Ten quantum particles joined as a tree with five leaves: bounds from springs

Ten distinguishable particles of mass 1 move in the three-dimensional continuum at zero total momentum. They are bonded along 1–2, 1–3, 2–6, 2–9, 3–4, 3–5, 6–7, 6–8, 9–10, and H = Σpᵢ²/2mᵢ + Σ_bonds v(r), with ħ = 1. Bound the ground-state energy E for v = −1/r and v = r.

Bounds are rounded outwards (lower ones down, upper ones up), and the constants in their formulas in the safe direction. Percentages come from the printed numbers.

If the kinetic energy is at least Σap², with each p conjugate to its bond, then E is at least the sum of the lowest levels e(a) of ap² + v. The naive split divides each particle's 1/2m equally among its bonds. Any springs kr²/2 on the bonds give a split that wastes nothing: if their ground state has ⟨r²⟩ = (3/2)D on a bond, then a = kD²/2 and p = Σₗ⟨rₗ·r⟩pₗ/⟨r²⟩ (optimized Hall–Post). In the tables D, a and e are rounded down in turn, and sums count each bond of a row. For k = 1 the normal modes' z = ω² solve (z − 1)²(z⁷ − 16z⁶ + 100z⁵ − 308z⁴ + 484z³ − 362z² + 107z − 10) = 0, and are 0.177, 0.330, 1, 1, 1.23, 2.25, 3.22, 4.05, 4.75, so Σω = ΣD ≈ 11.59.
bonds | naive a | D | a
1–2 | 1/4 + 1/6 = 5/12 | 1.23041 | 0.75695
1–3 | 1/4 + 1/6 = 5/12 | 1.24284 | 0.77232
2–6 | 1/6 + 1/6 = 1/3 | 1.20317 | 0.72380
2–9 | 1/6 + 1/4 = 5/12 | 1.25028 | 0.78160
3–4, 3–5 | 1/6 + 1/2 = 2/3 | 1.32777 | 0.88148
6–7, 6–8 | 1/6 + 1/2 = 2/3 | 1.32602 | 0.87916
9–10 | 1/4 + 1/2 = 3/4 | 1.35441 | 0.91721

For v = −1/r, scaling gives e(a) = −0.25/a. The best springs obey k ∝ 1/D^(3/2), solved by iteration (0.1 s) and rounded.
bond | naive e | e at k = 1 | tuned k | D | a | e
1–2 | −0.6000 | −0.3303 | 0.95 | 1.2691 | 0.7650 | −0.3268
1–3 | −0.6000 | −0.3238 | 0.89 | 1.3288 | 0.7857 | −0.3182
2–6 | −0.7500 | −0.3454 | 1 | 1.2285 | 0.7546 | −0.3314
2–9 | −0.6000 | −0.3199 | 0.87 | 1.3479 | 0.7903 | −0.3164
3–4 (×2) | −0.3750 | −0.2837 | 0.65 | 1.6364 | 0.8702 | −0.2873
6–7 (×2) | −0.3750 | −0.2844 | 0.66 | 1.6180 | 0.8639 | −0.2894
9–10 | −0.3334 | −0.2726 | 0.59 | 1.7435 | 0.8967 | −0.2789
Summing over bonds gives E ≥ −4.3834 (naive), −2.7282 (k = 1) and −2.7251 (tuned k). Parabolas α + 0.0256 kr²/2 that touch v lie above it, so envelope theory gives Σα + (3/2)Σω ≤ −3.6304 + 15.1224 × √0.0256, and E ≤ −1.2108. A Gaussian with variances sD has ⟨H⟩ ≤ 3.7806/s − 5.9136/√s, so E ≤ −2.3125 at s = 1.63. Write it as exp(−ρ²/4s). Any function of this hyperradius ρ sees at most −0.56009∇² − 29.865/ρ in 27 dimensions, the operator that reproduces those terms, so E ≤ −2.3557. On a tree, a product of two-body ground states has no cross terms, so E ≤ 9 e(1) ≤ −2.2500.
Thus −2.7251 ≤ E ≤ −2.3557. Relative to the best upper bound, the three splits fall short by 86%, 16% and 16%, and the envelope misses by 49%. Tuning the springs closes under 1% of the gap left at k = 1.

For v = r, scaling gives e(a) ≥ 2.3381 a^(1/3). The best springs obey k ∝ 1/√D, solved by iteration (0.1 s) and rounded.
bond | naive e | e at k = 1 | tuned k | D | a | e
1–2 | 1.746 | 2.13084 | 0.99 | 1.23744 | 0.75797 | 2.13180
1–3 | 1.746 | 2.14517 | 0.98 | 1.25684 | 0.77402 | 2.14674
2–6 | 1.621 | 2.09927 | 1 | 1.20709 | 0.72853 | 2.10383
2–9 | 1.746 | 2.15373 | 0.98 | 1.26398 | 0.78284 | 2.15486
3–4 (×2) | 2.042 | 2.24181 | 0.94 | 1.36841 | 0.88009 | 2.24064
6–7 (×2) | 2.042 | 2.23985 | 0.94 | 1.36605 | 0.87706 | 2.23806
9–10 | 2.124 | 2.27170 | 0.93 | 1.40247 | 0.91461 | 2.26956
Summing over bonds gives E ≥ 17.151 (naive), 19.76403 (k = 1) and 19.76419 (tuned k). Parabolas α + 0.672 kr²/2 that touch v lie above it, so envelope theory gives Σα + (3/2)Σω ≤ 6.981 + 17.022 × √0.672, and E ≤ 20.935. A Gaussian with variances sD has ⟨H⟩ ≤ 4.2554/s + 16.465 √s, so E ≤ 19.821 at s = 0.644. Functions of its hyperradius see at most −0.63043∇² + 3.1982 ρ in 27 dimensions, so E ≤ 19.813. On a tree, a product of two-body ground states has no cross terms, so E ≤ 9 e(1) ≤ 21.043, as e(1) ≤ 2.33811.
Thus 19.76419 ≤ E ≤ 19.813. Relative to the best upper bound, the three splits fall short by 13%, 0.25% and 0.25%, and the envelope misses by 5.7%. Tuning the springs closes under 1% of the gap left at k = 1.